A nuclear rotor with two frozen quasiparticles at spin 21: bounds from sums of squares

A rigid core with rotational constants a_k = 2, 3, 5 carries a fixed angular momentum j = (11/2, 0, 13/2). Its energy is Σ a_k (S_k − j_k)², less the constant 271.75. On the 43 states of S = 21, with [S_x, S_y] = iS_z,
H = 2 S_x² + 3 S_y² + 5 S_z² − 22 S_x − 65 S_z.
Bound the lowest eigenvalue E.

Bounds are rounded outwards (lower ones down, upper ones up). Gaps and percentages come from the printed numbers, unless stated otherwise.

A coherent state along the unit vector n has ⟨S_x²⟩ = 430.5 n_x² + 10.5, so ⟨H⟩ = 861 n_x² + 1291.5 n_y² + 2152.5 n_z² − 462 n_x − 1365 n_z + 105. At n = (√0.8064, 0, 0.44), E ≤ 200.56. At the unrounded minimum the curvatures of ⟨H⟩/S are 65.508 and 123.62, so harmonic fluctuations would lower its 200.559 by (√123.62 − √65.508)²/4, to 198.272 (uncertified). With m the projection on the unrounded best n, the states m = 20 and 19 lie 94.6 and 187 above m = 21, and |⟨21|H|19⟩| ≈ 20.8. Mixing m ≥ 19 gives E ≤ 198.259, m ≥ 17 gives E ≤ 198.165 and m ≥ 13 gives E ≤ 198.160.

Berezin–Lieb. H is an integral over coherent-state projectors, which resolve the identity, of a function found by S_x → 22 n_x and S_x² → 22·22.5 n_x² − 11. So E is at least that function's minimum on the sphere. The function is 990 n_x² + 1485 n_y² + 2475 n_z² − 484 n_x − 1430 n_z − 110. Adding −722.7 (n² − 1) and completing squares, E ≥ −110 + 722.7 − 242²/267.3 − 715²/1752.3 ≥ 101.86.

Real squares. Adding −1.43 times the Casimir S_x² + S_y² + S_z² = 462 gives H − 660.66 = 0.57 S_x² + 1.57 S_y² + 3.57 S_z² − 22 S_x − 65 S_z. Completing each square, E ≥ 660.66 − 11²/0.57 − 32.5²/3.57 ≥ 152.51. Equality would need the sharp values S_x ≈ 19.3, S_y = 0 and S_z ≈ 9.10, against ΔS_y ΔS_z ≥ |⟨S_x⟩|/2 ≈ 9.65.

Complex squares are positive too, and bring in the commutators:
A = 0.524 S_x + 0.16 iS_y − 9.86, A†A = 0.274576 S_x² + 0.0256 S_y² − 10.33328 S_x − 0.08384 S_z + 97.2196,
B = 3.524 S_z − 2.28 iS_y − 32.42, B†B = 5.1984 S_y² + 12.418576 S_z² − 8.03472 S_x − 228.49616 S_z + 1051.0564.
With −1.476 times the Casimir,
H − 681.912 = 0.524 S_x² + 1.524 S_y² + 3.524 S_z² − 22 S_x − 65 S_z = A†A/0.524 + B†B/3.524 + r S_y² − 9.86²/0.524 − 32.42²/3.524,
where r = 1.524 − 0.16²/0.524 − 2.28²/3.524 ≈ 3.2×10⁻⁶ > 0. So E ≥ 681.912 − 9.86²/0.524 − 32.42²/3.524 ≥ 198.121.

Diagonalization gives E ≤ 198.15907, which is about 2.40 below the best coherent state's 200.559. Gaps are shares of that 2.40. The ground state's unrounded moments give ⟨A†A/0.524⟩ ≈ 0.036, ⟨B†B/3.524⟩ ≈ 0.0017 and ⟨r S_y²⟩ ≈ 4.6×10⁻⁵. The harmonic estimate is too high by 4.7%. The best sums of squares of polynomials of degree d in the spin give these bounds, beside the (uncertified) moments of their dual solutions. Each row has its own certificate, which isn't printed, so d = 1 can beat the rounded squares above.
d | operators | E ≥ | gap | ⟨S_x²⟩ | ⟨S_y²⟩ | ⟨S_z²⟩ | ⟨S_x⟩ | ⟨S_z⟩ | time
1 | 4 | 198.12312 | 1.5% | 356.67 | 14.58 | 90.75 | 18.85 | 9.20 | 20 ms
2 | 9 | 198.15906 | 0.00042% | 356.70 | 14.51 | 90.79 | 18.85 | 9.20 | 60 ms
exact | – | 198.15906 | – | 356.70 | 14.51 | 90.79 | 18.85 | 9.20 | –

For other spins, with the linear terms multiplied by S/21, the energy, that scale and each method's gap are below. The row S = 21 uses the figures above, and the others unrounded ones.
S | E ≤ | scale | Berezin–Lieb | real squares | d = 1 | d = 2
5 | 24.88 | 0.550 | 4452% | 1941% | 5.6% | 0.013%
21/2 | 68.40 | 1.19 | 4145% | 1913% | 2.9% | ≤0.01%
21 | 198.16 | 2.40 | 4012% | 1902% | 1.5% | 0.00042%
42 | 641.53 | 4.83 | 3948% | 1897% | 0.76% | ≤0.01%
84 | 2263.61 | 9.68 | 3916% | 1894% | 0.38% | ≤0.01%